Building Bazley's bound for ¹A₁′, ³E′ and ¹E′ in two electrons on charges 1, 3/2, 3/2 and 3/2 (centred triangle, R = 1.5 bohr)

Two electrons move in the continuum around fixed point charges: X(2), X(3) and X(4) form an equilateral triangle, at a distance R from X(1) at its centre, where R = 1.5. In atomic units Ĥ = h₁ + h₂ + 1/r₁₂, with h = −∇²/2 − 1/r_X(1) − (3/2)/r_X(2) − (3/2)/r_X(3) − (3/2)/r_X(4). Energies omit the Coulomb energy among the centres, 3·(3/2)/1.5 + 3·(9/4)/2.598 ≈ 5.598. The point group is D3h, with X(1) at (0, 0, 0), X(2) at (1.50, 0, 0), X(3) at (−0.75, 1.30, 0) and X(4) at (−0.75, −1.30, 0). In each of the sectors ¹A₁′ (totally symmetric), ³E′ (transforming like x) and ¹E′, the levels are E₀ ≤ E₁ ≤ …, with each multiplet counted once. Which configurations carry the lower bound on E₀?

Bounds are rounded outwards (lower ones down, upper ones up). Gaps and percentages come from the printed numbers.

The states of h below −0.73 are counted by the eigenvalues above 1 of its Birman–Schwinger kernel. Expanding that in 1540 Sturmians, with a bound on the rest, shows that eigenvalue number 29 is at most 0.977, so there are only 28: 6×a₁′ + 6×e′ + 3×a₂″ + 3×e″ + a₂′. Gaussian orbitals |i⟩ approximate those, and 2×a₁′ + e′ + e″ more, marked °, allow for correlation. Bounds on their residuals prove h ≥ Σ eᵢ|i⟩⟨i| − 0.73(1 − P), where P projects on all 34. These are the main ones used below, with their radius about the centre of charge, their mean inverse distance from each kind of centre (which shows where they sit) and their e:

orbital | √⟨r²⟩ | ⟨1/r_X(1)⟩ | ⟨1/r_X(2)⟩ | e
1a₁′ | 1.26 | 1.18 | 0.73 | −3.483
1e′ | 1.70 | 0.69 | 0.83 | −2.808
2a₁′ | 1.93 | 1.00 | 0.67 | −2.009
1a₂″ | 1.90 | 0.66 | 0.50 | −1.980
2e′ | 2.2 | 0.54 | 0.52 | −1.660
3a₁′ | 2.7 | 0.45 | 0.45 | −1.460
1e″ | 2.6 | 0.46 | 0.43 | −1.398
3e′ | 3.3 | 0.40 | 0.38 | −1.275
6e′ | 5.6 | 0.26 | 0.24 | −0.760
7e′° | 3.2 | 0.62 | 0.64 | −0.421

Without repulsion a configuration has its bare energy, the sum of its e. A state with an electron outside P is only known to lie above −3.483 − 0.73 = −4.213, a ceiling on every bound from these orbitals. Bazley's projection restores part of the repulsion: by Cauchy–Schwarz, 1/r₁₂ is at least the operator that is (Q r₁₂ Q)⁻¹ on a set Q of configurations and 0 elsewhere, so that replacement lowers every level. A bound is set either by an eigenvalue of the matrix inside Q or by something left outside. Q starts from the lowest configuration. Each later step adds the lowest one outside if that holds the bound down, and otherwise the one that gains most at that step. The first few give a certificate: with their bare energies D on a diagonal and a rounded matrix M ≥ Q r₁₂ Q, completing squares in D + M⁻¹ − x leaves as many negative ones as there are eigenvalues below x. That is done with the exact M⁻¹ and shown rounded, without terms under 0.0005, and rounding M and x can leave it a little below the table's row for the same configurations. The conclusions use each table's last row, and not these short certificates.

¹A₁′ has 8·9/2 (a₁′⊗a₁′) + 7·8/2 (e′⊗e′) + 3·4/2 (a₂″⊗a₂″) + 4·5/2 (e″⊗e″) + 1·2/2 (a₂′⊗a₂′) = 81 configurations. From above, 128 correlated Gaussians give −6.2549, which leaves 0.7111 to recover from bare (1a₁′)².

added to Q | its bare energy | bound set by | E₀ ≥ | recovered
(1a₁′)² | −3.483 − 3.483 = −6.966 | Q's matrix | −6.355 | 85.9%
1a₁′ 2a₁′ | −3.483 − 2.009 = −5.492 | Q's matrix | −6.329 | 89.6%
(1e′)² | −2.808 − 2.808 = −5.616 | Q's matrix | −6.312 | 92.0%
(2a₁′)² | −2.009 − 2.009 = −4.018 | Q's matrix | −6.308 | 92.5%
(1a₂″)² | −1.980 − 1.980 = −3.960 | Q's matrix | −6.305 | 93.0%
1e′ 3e′ | −2.808 − 1.275 = −4.083 | Q's matrix | −6.303 | 93.2%
1a₁′ 3a₁′ | −3.483 − 1.460 = −4.943 | Q's matrix | −6.300 | 93.7%
all 81 |  | Q's matrix | −6.282 | 96.2%

For the first three, with x = −6.313:

rows of M | rows of M⁻¹, to four decimals | diagonal of D + M⁻¹ − x
1.636  −0.457  0.445 | 0.6801  0.1195  −0.1305 | 0.0271
−0.457  2.013  −0.538 | 0.1195  0.5602  0.1359 | 1.3812
0.445  −0.538  1.827 | −0.1305  0.1359  0.6191 | 1.3161

The quadratic form is about 1.381(v₂ + 0.087v₁ + 0.098v₃)² + 1.303(v₃ − 0.109v₁)² + 0.0013v₁². Outside Q nothing is below 1a₁′ 3a₁′ at −4.943, so E₀ ≥ −6.313, against the table's −6.312.

³E′ has 8·7 (a₁′⊗e′) + 7·6/2 (e′⊗e′) + 7·1 (e′⊗a₂′) + 3·4 (a₂″⊗e″) + 4·3/2 (e″⊗e″) = 102 configurations. From above, 128 correlated Gaussians give −5.8077, which leaves 0.4833 to recover from bare 1a₁′ 1e′.

added to Q | its bare energy | bound set by | E₀ ≥ | recovered
1a₁′ 1e′ | −3.483 − 2.808 = −6.291 | Q's matrix | −5.851 | 91.0%
1e′ 2a₁′ | −2.808 − 2.009 = −4.817 | Q's matrix | −5.836 | 94.1%
1e′ 2e′ | −2.808 − 1.660 = −4.468 | Q's matrix | −5.832 | 95.0%
1a₁′ 3e′ | −3.483 − 1.275 = −4.758 | Q's matrix | −5.829 | 95.6%
2a₁′ 3e′ | −2.009 − 1.275 = −3.284 | Q's matrix | −5.828 | 95.8%
1a₁′ 6e′ | −3.483 − 0.760 = −4.243 | Q's matrix | −5.827 | 96.0%
1e′ 7e′° | −2.808 − 0.421 = −3.229 | Q's matrix | −5.826 | 96.2%
all 102 |  | Q's matrix | −5.820 | 97.5%

For the first three, with x = −5.835:

rows of M | rows of M⁻¹, to four decimals | diagonal of D + M⁻¹ − x
2.28  −0.51  −0.28 | 0.4638  0.0882  0.0443 | 0.0078
−0.51  2.60  0.16 | 0.0882  0.4029  −0.0152 | 1.4209
−0.28  0.16  2.61 | 0.0443  −0.0152  0.3888 | 1.7558

The quadratic form is about 1.756(v₃ + 0.025v₁ − 0.009v₂)² + 1.421(v₂ + 0.062v₁)² + 0.0011v₁². Outside Q nothing is below 1a₁′ 2e′ at −5.143, so E₀ ≥ −5.835, against the table's −5.832.

¹E′ has 8·7 (a₁′⊗e′) + 7·8/2 (e′⊗e′) + 7·1 (e′⊗a₂′) + 3·4 (a₂″⊗e″) + 4·5/2 (e″⊗e″) = 113 configurations. From above, 128 correlated Gaussians give −5.6064, which leaves 0.6846 to recover from bare 1a₁′ 1e′.

added to Q | its bare energy | bound set by | E₀ ≥ | recovered
1a₁′ 1e′ | −3.483 − 2.808 = −6.291 | Q's matrix | −5.682 | 89.0%
1a₁′ 3e′ | −3.483 − 1.275 = −4.758 | Q's matrix | −5.671 | 90.6%
1e′ 2e′ | −2.808 − 1.660 = −4.468 | Q's matrix | −5.666 | 91.3%
1e′ 3a₁′ | −2.808 − 1.460 = −4.268 | Q's matrix | −5.662 | 91.9%
(1e′)² | −2.808 − 2.808 = −5.616 | Q's matrix | −5.659 | 92.3%
1a₁′ 6e′ | −3.483 − 0.760 = −4.243 | Q's matrix | −5.656 | 92.8%
1a₂″ 1e″ | −1.980 − 1.398 = −3.378 | Q's matrix | −5.655 | 92.9%
all 113 |  | Q's matrix | −5.641 | 94.9%

For the first three, with x = −5.667:

rows of M | rows of M⁻¹, to four decimals | diagonal of D + M⁻¹ − x
1.642  −0.367  −0.215 | 0.6305  0.0675  0.0489 | 0.0065
−0.367  3.326  0.141 | 0.0675  0.3086  −0.0113 | 1.2176
−0.215  0.141  2.576 | 0.0489  −0.0113  0.3929 | 1.5919

The quadratic form is about 1.592(v₃ + 0.031v₁ − 0.007v₂)² + 1.218(v₂ + 0.056v₁)² + 0.0012v₁². Outside Q nothing is below (1e′)² at −5.616, so E₀ ≥ −5.667, against the table's −5.666.

Taking out of the full Q every configuration with an orbital of one symmetry lowers the bounds by:

orbitals | ¹A₁′ | ³E′ | ¹E′
a₁′ | 0.684 (to bare (1a₁′)²) | 0.471 (to bare 1a₁′ 1e′) | 0.650 (to bare 1a₁′ 1e′)
e′ | 0.028 | 0.471 (to bare 1a₁′ 1e′) | 0.650 (to bare 1a₁′ 1e′)
a₂″ | 0.004 | 0.001 | 0.004
e″ | 0.001 | 0.001 | 0.004
a₂′ | under 0.001 | under 0.001 | under 0.001

The full bounds took 29 s. In the vector that attains each (uncertified), the slack comes from the projected repulsion and from replacing h by e. Those two parts reach from the unrounded bound up to that vector's own true energy, and so need not add up to the gap to the Gaussians' upper bound. That gap is also given relative to the ionization energy (the ion's ground energy, from a separate trial function, less this level's upper bound: −3.482 + 6.254 = 2.772 for ¹A₁′, −3.482 + 5.807 = 2.325 for ³E′, −3.482 + 5.606 = 2.124 for ¹E′).

sector | leading weights | true − projected repulsion | ⟨h₁ + h₂⟩ − bare | gap
¹A₁′ | (1a₁′)² 0.965, (1e′)² 0.016, 1a₁′ 2a₁′ 0.014 | 0.6639 − 0.6322 = 0.0317 | 0.0026 | 0.0271 (0.98%)
³E′ | 1a₁′ 1e′ 0.992, 1e′ 2a₁′ 0.0049, 1a₁′ 3e′ 0.00098 | 0.4703 − 0.4595 = 0.0108 | 0.0029 | 0.0123 (0.53%)
¹E′ | 1a₁′ 1e′ 0.914, (1e′)² 0.075, 1a₁′ 3e′ 0.0046 | 0.6274 − 0.5825 = 0.0449 | 0.0032 | 0.0346 (1.6%)